Magnetization steps of spins 1/2 on an elongated triangular cupola

All 15 sites have spin s = 1/2. H = Σ J Sᵢ·Sⱼ over 27 bonds:
J = 3 on 1–6, 1–13, 2–3, 2–13, 3–14, 4–5, 4–14, 5–15, 6–15, 7–8, 9–10, 11–12, 13–14, 13–15, 14–15
J = 2 on 1–2, 1–7, 2–8, 3–4, 3–9, 4–10, 5–6, 5–11, 6–12, 7–12, 8–9, 10–11
Bound the lowest energy E(S) of each total spin. With M the total Sᶻ, which M are provably the ground state's in H − hM?

Bounds on E(S) are rounded outwards (lower ones down, upper ones up), and the largest ε is rounded up. Gaps, steps and percentages come from the printed numbers.

The polarized state has E(15/2) = 12×0.5 + 15×0.75 = 17.25. A magnon Σ uᵢS⁻ᵢ lowers this by ε if εuᵢ = Σⱼ J sⱼ(uᵢ − uⱼ). Here Σⱼ J sⱼ is 5 on {1…6}, 3.5 on {7…12} and 6 on {13,14,15}, which leads to ε(ε − 3/2)(ε − 5)(ε − 11/2)(ε − 8)(ε⁵ − (49/2)ε⁴ + (899/4)ε³ − (3835/4)ε² + (15039/8)ε − 2637/2)² = 0. The largest ε is just under 8.8291 (2-fold). Magnons are bosons whose hard cores and SᶻSᶻ repulsion (J > 0) only raise the energy, so E(15/2 − k) ≥ 17.25 − 8.8291k, and ε is the saturation field.

For S = 3/2, split H − M into solvable pieces and their symmetry images, whose minima add up to a lower bound. S(A) sums the spins on the sites A, and a ⊗ b → c gives the sizes of two spins and of their sum. M′ is a piece's own M:
  S₁·S₆ − M′ is least at 1/2 ⊗ 1/2 → 0: −0.75 − 1×0 = −0.75; likewise S₂·S₃ and S₄·S₅
  S₇·S₈ − M′ is least at 1/2 ⊗ 1/2 → 0: −0.75 − 1×0 = −0.75; likewise S₉·S₁₀ and S₁₁·S₁₂
  S₁·S(6,7,13) is least at 1/2 ⊗ 3/2 → 1: −1.25 [6 images]
  S₇·S(1,8,12) is least at 1/2 ⊗ 3/2 → 1: −1.25 [6 images]
  S(1,2,13)² is least at spin 1/2: 0.75; likewise S(3,4,14)² and S(5,6,15)²
  1.5 S(13,14,15)² − M′ is least at spin 1/2: 1.5×0.75 − 1×(1/2) = 0.625
Bonds in several pieces get their full J: 3×1 = 3 on 1–6, 7–8; 2×1 = 2 on 1–7, 7–12; 2 + 1 = 3 on 1–13 (and bonds equivalent by symmetry). The pieces' fields total 1 on every site. Subtract the squares' s(s+1) terms, 10.125. The sum is −3×0.75 − 3×0.75 − 6×1.25 − 6×1.25 + 3×0.75 + 0.625 − 10.125 = −26.75, so at M = S, E(S) ≥ −26.75 + S.

A moment bound minimizes ⟨H⟩ requiring only ⟨O†O⟩ ≥ 0 for spin polynomials O of a given degree, and that S² acts as S(S+1) in the moments used. From degree 2 it also uses two facts about a sector's lowest state: ⟨[H, Sᵢ·Sⱼ×Sₖ]⟩ = 0, and ⟨[O, [H, O]]⟩ ≥ 0 for O = Σ c Sᵢ·Sⱼ. At S = 3/2 the sizes are 21 (<0.1 s) and 735 (2 s) moments. Certified bounds on E(S), with the pieces retuned for each S:
S | multiplets | magnons ≥ | pieces ≥ | degree 1 ≥ | degree 2 ≥ | trial ≤
13/2 | 14 | 8.420 | 8.000 | −12.759 | 8.249 | 8.421
11/2 | 90 | −0.409 | −1.250 | −19.589 | 0.226 | 0.805
9/2 | 350 | −9.238 | −9.750 | −25.363 | −6.603 | −5.519
7/2 | 910 | −18.067 | −16.750 | −30.084 | −12.372 | −10.967
5/2 | 1638 | −26.896 | −21.750 | −33.754 | −16.871 | −15.468
3/2 | 2002 | −35.725 | −25.250 | −36.375 | −19.935 | −18.963
1/2 | 1430 | −44.554 | −26.250 | −37.947 | −21.492 | −20.644

Relative to the spectrum's width, about 17.25 + 20.644 = 37.894, the worst gaps to the trial energies are 63% for magnons (at S = 1/2), 17% for pieces (at S = 3/2), 56% for degree 1 (at S = 13/2) and 3.7% for degree 2 (at S = 7/2).

M = S is lowest wherever its trial energy − hS is below the lower bound − hS′ of every other spin S′. That proves these steps below saturation:
  M = 1/2 between h = 0 and −19.935 + 20.644 = 0.709
  M = 11/2 between h = 0.805 + 6.603 = 7.408 and 8.42 − 0.805 = 7.615
  M = 13/2 between h = 8.421 − 0.226 = 8.195 and 17.25 − 8.421 = 8.829
The widest of these, at 1/15 of the full M, spans 8.0% of the saturation field. The table leaves M = 3/2, 5/2, 7/2 and 9/2 undecided.